A characteristic polynomial for a lattice exciton on a ring of seven sites

The bonds ⟨ij⟩ are 1–2, 1–7, 2–3, 3–4, 4–5, 5–6, 6–7. An electron hops with amplitude −t and a hole with −t′. They have energy U on the same site and V on bonded sites. Enclose the lowest eigenvalue E₀ for
  (a) t = 2; t′ = 1; U = −3; V = 0
  (b) t = 3; t′ = 2; U = −3; V = 0
  (c) t = 1; t′ = 1; U = −4; V = −2
  (d) t = 1; t′ = 4; U = −12; V = −2

Bounds are rounded outwards (lower ones down, upper ones up). Percentages come from the rounded numbers as printed.

(a) Let ψ depend on the particles' sites, in the order named. No off-diagonal element is positive, so by Perron–Frobenius some ground state is nonnegative and has every symmetry. Up to the site permutations (1 2 3 4 5 6 7) and (1 2)(3 7)(4 6), the amplitudes (with their weights) are ψ₁ on [1,1] (7), ψ₂ on [1,2] (14), ψ₃ on [1,3] (14), ψ₄ on [1,4] (14). The weight w counts the configurations that share an amplitude. H is symmetric for the squared norm Σ wψ², and ⟨H⟩ = Σ wψ(Hψ)/Σ wψ². On the amplitudes, H acts as
  (Hψ)₁ = −3ψ₁ − 6ψ₂
  (Hψ)₂ = −3ψ₁ − 3ψ₃
  (Hψ)₃ = −3ψ₂ − 3ψ₄
  (Hψ)₄ = −3ψ₃ − 3ψ₄
The sums of the principal minors, size by size, are −3 − 3 = −6; −18 + 9 − 9 − 9 = −27; 27 + 54 + 27 + 27 = 135; 81. So q(x) = det(x − H) = x⁴ + 6x³ − 27x² − 135x + 81.

Expand about a whole number just below the spectrum: q(−7 + u) = u⁴ − 22u³ + 141u² − 247u + 46. The roots u are real because H is Hermitian, and positive because the signs alternate. With cₖ the coefficient of uᵏ, Σ 1/u = −c₁/c₀ and Σ 1/u² = (c₁² − 2c₀c₂)/c₀², and each sum exceeds the term of the lowest root. Σ 1/u = 247/46 gives E₀ ≥ −6.8138 (Newton's step), and Σ 1/u² = (247² − 2·46·141)/46² gives E₀ ≥ −7 + 46/√48037 ≥ −6.7902. The quotient of the sums is a weighted mean of the roots, so E₀ ≤ −7 + 247·46/48037 ≤ −6.7634. The trial state ψ = (10, 6, 4, 3) has Hψ = (−66, −42, −27, −21) and ⟨H⟩ = (−4620 − 3528 − 1512 − 882)/(700 + 504 + 224 + 126) = −251/37 ≤ −6.7837.

Hence −6.7902 ≤ E₀ ≤ −6.7837, a gap of 0.17% of the trial energy's depth below the best unsymmetrized configuration (at −3). Numerically (uncertified) E₀ ≈ −6.78923, so the upper bound has 85% of the slack.

(b) Now
  (Hψ)₁ = −3ψ₁ − 10ψ₂
  (Hψ)₂ = −5ψ₁ − 5ψ₃
  (Hψ)₃ = −5ψ₂ − 5ψ₄
  (Hψ)₄ = −5ψ₃ − 5ψ₄
The minors add to −3 − 5 = −8; −50 + 15 − 25 − 25 = −85; 75 + 250 + 75 + 125 = 525; 875. So q(x) = x⁴ + 8x³ − 85x² − 525x + 875.

Now q(−11 + u) = u⁴ − 36u³ + 377u² − 1075u + 358. Σ 1/u = 1075/358 gives E₀ ≥ −10.6670, and Σ 1/u² = (1075² − 2·358·377)/358² gives E₀ ≥ −11 + 358/√885693 ≥ −10.6196. Their quotient gives E₀ ≤ −11 + 1075·358/885693 ≤ −10.5654. The trial state ψ = (9, 7, 6, 5) has Hψ = (−97, −75, −60, −55) and ⟨H⟩ = (−6111 − 7350 − 5040 − 3850)/(567 + 686 + 504 + 350) = −3193/301 ≤ −10.6079.

Hence −10.6196 ≤ E₀ ≤ −10.6079, a gap of 0.15% of the trial energy's depth below the best unsymmetrized configuration (at −3). Numerically E₀ ≈ −10.6175, so the upper bound has 82% of the slack.

(c) Now
  (Hψ)₁ = −4ψ₁ − 4ψ₂
  (Hψ)₂ = −2ψ₁ − 2ψ₂ − 2ψ₃
  (Hψ)₃ = −2ψ₂ − 2ψ₄
  (Hψ)₄ = −2ψ₃ − 2ψ₄
The minors add to −4 − 2 − 2 = −8; 8 − 4 + 4 − 4 = 4; 16 + 16 + 16 = 48; −32. So q(x) = x⁴ + 8x³ + 4x² − 48x − 32.

Now q(−7 + u) = u⁴ − 20u³ + 130u² − 300u + 157. Σ 1/u = 300/157 gives E₀ ≥ −6.4767, and Σ 1/u² = (300² − 2·157·130)/157² gives E₀ ≥ −7 + 157/√49180 ≥ −6.2921. Their quotient gives E₀ ≤ −7 + 300·157/49180 ≤ −6.0422. The trial state ψ = (9, 5, 2, 1) has Hψ = (−56, −32, −12, −6) and ⟨H⟩ = (−3528 − 2240 − 336 − 84)/(567 + 350 + 56 + 14) = −884/141 ≤ −6.2695.

Hence −6.2921 ≤ E₀ ≤ −6.2695, a gap of 1.0% of the trial energy's depth below the best unsymmetrized configuration (at −4). Numerically E₀ ≈ −6.2716, so the lower bound has 91% of the slack.

(d) Now
  (Hψ)₁ = −12ψ₁ − 10ψ₂
  (Hψ)₂ = −5ψ₁ − 2ψ₂ − 5ψ₃
  (Hψ)₃ = −5ψ₂ − 5ψ₄
  (Hψ)₄ = −5ψ₃ − 5ψ₄
The minors add to −12 − 2 − 5 = −19; −26 + 60 − 25 + 10 − 25 = −6; 300 + 130 + 300 + 175 = 905; −850. So q(x) = x⁴ + 19x³ − 6x² − 905x − 850.

Now q(−17 + u) = u⁴ − 49u³ + 759u² − 3880u + 2975. Σ 1/u = 776/595 gives E₀ ≥ −16.2333, and Σ 1/u² = (3880² − 2·2975·759)/2975² gives E₀ ≥ −17 + 2975/√10538350 ≥ −16.0836. Their quotient gives E₀ ≤ −17 + 3880·2975/10538350 ≤ −15.9046. The trial state ψ = (12, 5, 2, 1) has Hψ = (−194, −80, −30, −15) and ⟨H⟩ = (−16296 − 5600 − 840 − 210)/(1008 + 350 + 56 + 14) = −1639/102 ≤ −16.0686.

Hence −16.0836 ≤ E₀ ≤ −16.0686, a gap of 0.37% of the trial energy's depth below the best unsymmetrized configuration (at −12). Numerically E₀ ≈ −16.0760, so the lower bound has 51% of the slack.